Bounds on the spread of a 15a′ hole in HSAs

HSAs lies in the yz plane, with z pointing from S to As and H on the +y side. It has S–H = 1.38 Å, S–As = 2.13 Å and ∠HSAs = 106°. Ĥ is the Coulomb Hamiltonian of 12 electrons (38 more are frozen) in 9 orbitals: 15a′² 16a′² 17a′² 18a′² 6a″² 19a′² of Hartree–Fock (RHF) in cc-pVDZ, and the 3 virtual combinations closest to the STO-3G space. Its rounded integrals define a finite-basis problem, not the continuum one. Energies are in eV, with totals counted from E(RHF) = −2632.247 Eh. The Fock levels are 15a′ −27.20 (72% on S), 16a′ −19.65 (64% on As), 17a′ −14.83 (57% on S), 18a′ −11.77 (55% on S), 6a″ −11.26 (87% on S), 19a′ −7.88 (93% on As), 7a″ 1.48 (87% on As), 20a′ 7.28 (60% on As) and 21a′ 10.22. Percentages are uncertified weights of orbitals on atoms and, below, of vectors in excitations i → a of the RHF determinant (only the largest are listed).

ψ is the lowest of 1316 ¹A′ states (in Cs). An electron is suddenly removed from 15a′. Bound the probability F(t) that the ion is left less than t above ψ, from k Lanczos steps on the normalized hole state. Their diagonal and off-diagonal elements a_k and b_k are fixed by its first 2k energy moments (ψ comes from an untimed, verified diagonalization). Bounds are rounded outwards. Widths are taken from the printed bounds; other table entries, intermediate steps and diagnostics use unrounded values.

The 15a′ spin orbital has occupation 0.9969, and its hole spreads over 3080 ²A′ states with mean a₁ = 27.485, against Koopmans' 27.20. The variance, b₁² = 5.055², is 21% 15a′ 18a′ → 20a′, 12% 15a′ 6a″ → 7a″ and 9.3% 17a′² → 21a′. By Cantelli, F(19) ≤ 5.055²/(5.055² + 8.485²) < 0.263 and F(43) ≥ 15.515²/(5.055² + 15.515²) > 0.903.

With a₂ = 39.126 and b₂ = 11.379, the orthonormal polynomials at t = 31 are p₁ = 3.515/5.055 = 0.6954 and p₂ = (−8.126×0.6954 − 5.055)/11.379 = −0.9408. So a line at 31 can hold at most 1/(1 + 0.6954² + 0.9408²) ≈ 0.423. It does so when the Lanczos matrix is extended to 3×3 with the diagonal element 31 − 11.379×0.6954/(−0.9408) ≈ 39.4, which gives the rounded weights 0.5548 at 23.8, 0.4222 at 31 and 0.0230 at 51.2. By the Chebyshev–Markov–Stieltjes inequalities, its weight below t, without and with that line, encloses the true one: F(31) is in [0.554, 0.978]. No gap is needed.

The chain goes on with (a, b) = (44.6, 16.5), (51.3, 21.4), …, and 32 steps take 440 ms. The table bounds F(t), and its last row the most that any cell of a fine partition of the energy axis can hold:
t | k = 1 | k = 2 | k = 4 | k = 8 | k = 16 | k = 32
19 | [0, 0.263] | [0, 0.099] | [0, 0.045] | [0, 0.030] | [0, 0.016] | [0.002, 0.008]
23 | [0, 0.560] | [0, 0.409] | [0, 0.378] | [0.001, 0.309] | [0.009, 0.242] | [0.031, 0.188]
25 | [0, 0.806] | [0, 0.789] | [0.009, 0.734] | [0.030, 0.676] | [0.074, 0.589] | [0.134, 0.451]
27 | [0, 0.992] | [0.057, 0.946] | [0.162, 0.897] | [0.241, 0.856] | [0.331, 0.809] | [0.465, 0.756]
29 | [0.082, 1] | [0.338, 0.966] | [0.398, 0.950] | [0.485, 0.922] | [0.594, 0.881] | [0.677, 0.830]
31 | [0.325, 1] | [0.554, 0.978] | [0.590, 0.968] | [0.669, 0.946] | [0.730, 0.923] | [0.774, 0.899]
35 | [0.688, 1] | [0.753, 0.994] | [0.804, 0.984] | [0.842, 0.973] | [0.871, 0.961] | [0.898, 0.948]
43 | [0.903, 1] | [0.907, 1] | [0.934, 0.999] | [0.951, 0.995] | [0.961, 0.991] | [0.969, 0.987]
any one line | ≤ 1 | ≤ 0.93 | ≤ 0.78 | ≤ 0.68 | ≤ 0.58 | ≤ 0.48

Diagonalization (uncertified) finds the main lines 0.040 at 22.92 (26% 18a′² → 20a′), 0.040 at 23.29 (25% 18a′ 6a″ 19a′ → 7a″ 21a′), 0.12 at 25.94 (11% 15a′ hole) and 0.091 at 26.12 (8.5% 17a′ 6a″ 19a′ → 7a″ 21a′). The widest interval left, at t = 25, is 0.94 eV from the line at 25.94. At k = 32, the moments prove that no state of the ion holds half of the 15a′ hole, so the orbital picture fails for it.

For each hole, the same bounds on F at a window's two ends bound the weight in it:
hole | occupation | a₁ | b₁ | k | heaviest Ritz line | window | weight in it
15a′ | 0.997 | 27.49 | 5.06 | 32 | 0.469 at 26.10 | 24 to 28 | [0.321, 0.715]
16a′ | 0.992 | 19.80 | 4.12 | 32 | 0.570 at 18.76 | 17 to 21 | [0.538, 0.657]
17a′ | 0.989 | 15.32 | 4.58 | 32 | 0.821 at 13.97 | 12 to 16 | [0.833, 0.871]
18a′ | 0.985 | 12.15 | 4.11 | 32 | 0.750 at 11.36 | 9 to 13 | [0.934, 0.954]
6a″ | 0.982 | 11.66 | 4.03 | 32 | 0.924 at 10.72 | 9 to 13 | [0.929, 0.931]
19a′ | 0.991 | 7.74 | 2.93 | 32 | 0.935 at 7.13 | 5 to 9 | [0.935, 0.936]